Consistent marginals for a spin-½ chain with XIZ, ZIX, XX and Z terms

Each site n ∈ ℤ has a spin ½, with Pauli matrices Xₙ, Yₙ, Zₙ, and

H = Σₙ [−XₙZₙ₊₂ − ZₙXₙ₊₂ + XₙXₙ₊₁ + Zₙ].

Bound the ground-state energy per site, e, by requiring a cluster's density matrix to look translation invariant.

Gaps and percentages come from the printed, rounded numbers, unless stated otherwise.

On sites 1, 2, 3, sharing each term equally among its copies gives

K = −X₁Z₃ − Z₁X₃ + (1/2) (X₁X₂ + X₂X₃) + (1/3) (Z₁ + Z₂ + Z₃),

whose translates add up to H. The lowest of the 8 levels of K is −2.68304. So e ≥ −2.684 (bounds are verified and rounded outwards). Averaged over translations, the true state has the same reduced density matrix (marginal) on sites 1, 2 and on 2, 3, and minimizing ⟨K⟩ under that condition raises the bound to −2.213. To see what matters, each row below requires one more operator to have the same mean on all its copies in the cluster. Each was picked for its gain and simplicity, from up to 13 tried at that step.

operator | copies' means in the previous optimal density matrix | e ≥ | part of the full gain so far | lost if only this row is dropped (from unrounded values)
ZₙXₙ₊₁ | −0.42, 0.22 | −2.530 | 33% | 9%
Zₙ | 0.04, −0.74, −0.49 | −2.392 | 62% | 31%
Xₙ | −0.30, 0.58, −0.29 | −2.257 | 91% | 27%
XₙZₙ₊₁ | 0.05, −0.33 | −2.213 | 100% | 9%

The multipliers of these conditions add terms that cancel between translates. Rounded, they give the certificate

K′ = −X₁Z₃ − Z₁X₃ + 0.5 X₁X₂ + 0.5 X₂X₃ + 0.44 Z₁ + 0.12 Z₂ + 0.44 Z₃ − 0.22 Z₁X₂ + 0.22 Z₂X₃ − 0.08 X₁ + 0.16 X₂ − 0.08 X₃ + 0.22 X₁Z₂ − 0.22 X₂Z₃.

The lowest of the 8 levels of K′ is −2.2343. So e ≥ −2.235. The last row's −2.213 uses the multipliers before rounding, in a separate certificate.

Matrix-product states of bond dimension χ give e ≤ −1.739 (χ = 2), −1.781 (χ = 4) and −1.782 (χ = 8 to 32). The best product state found has −1.6847, so the correlation energy is about 0.0973. The table's three lower bounds impose no condition, equal means for the terms of H, and equal marginals. The gap from the third to −1.782 is given relative to the correlation energy.

cluster | states | no condition | terms of H | marginals | gap | time
1, 2, 3 | 8 | −2.684 | −2.669 | −2.213 | 443% | 0.4 s
1…4 | 16 | −2.249 | −2.221 | −2.210 | 440% | 0.02 s
1…5 | 32 | −2.068 | −1.906 | −1.860 | 80% | 0.03 s
1…6 | 64 | −2.018 | −1.872 | −1.845 | 65% | 0.1 s
1…7 | 128 | −2.014 | −1.842 | −1.797 | 15% | 3 s

Hence −1.797 ≤ e ≤ −1.782. The lower bound comes from the marginals on sites 1…7, by a separate certificate that is not printed. On sites 1…7, operators outside H close 75% of the gap left at −1.842.

uncertified mean | optimum on 3 spins | on 7 | trial state
XₙZₙ₊₂ | 0.939 | 0.556 | 0.526
ZₙXₙ₊₂ | 0.939 | 0.556 | 0.526
XₙXₙ₊₁ | −0.153 | −0.510 | −0.603
Zₙ | −0.181 | −0.175 | −0.128
ZₙXₙ₊₁ | −0.129 | −0.306 | −0.377
Xₙ | −0.185 | −0.016 | 0.037
XₙZₙ₊₁ | −0.129 | −0.306 | −0.377

The optimum has entropy 0.95 bits on sites 1, 2, 3 but 1.79 on 1, 2, a drop that no translation-invariant state can have. On 1…7 the drop is 0.18 bits.

With coefficient g on O = Zₙ, equal marginals within sites 1…6 and freshly optimized trial states with χ ≤ 16 give:

g | e ≥ | e ≤ | product state | gap | ⟨O⟩ at the optimum | in the trial state
0.25 | −1.745 | −1.725 | −1.622 | 19% | −0.032 | −0.030
0.5 | −1.758 | −1.736 | −1.634 | 22% | −0.076 | −0.060
1 | −1.845 | −1.782 | −1.6847 | 65% | −0.342 | −0.128
1.5 | −2.115 | −2.078 | −1.948 | 28% | −0.721 | −0.829
2 | −2.5182 | −2.5081 | −2.4087 | 10% | −0.861 | −0.883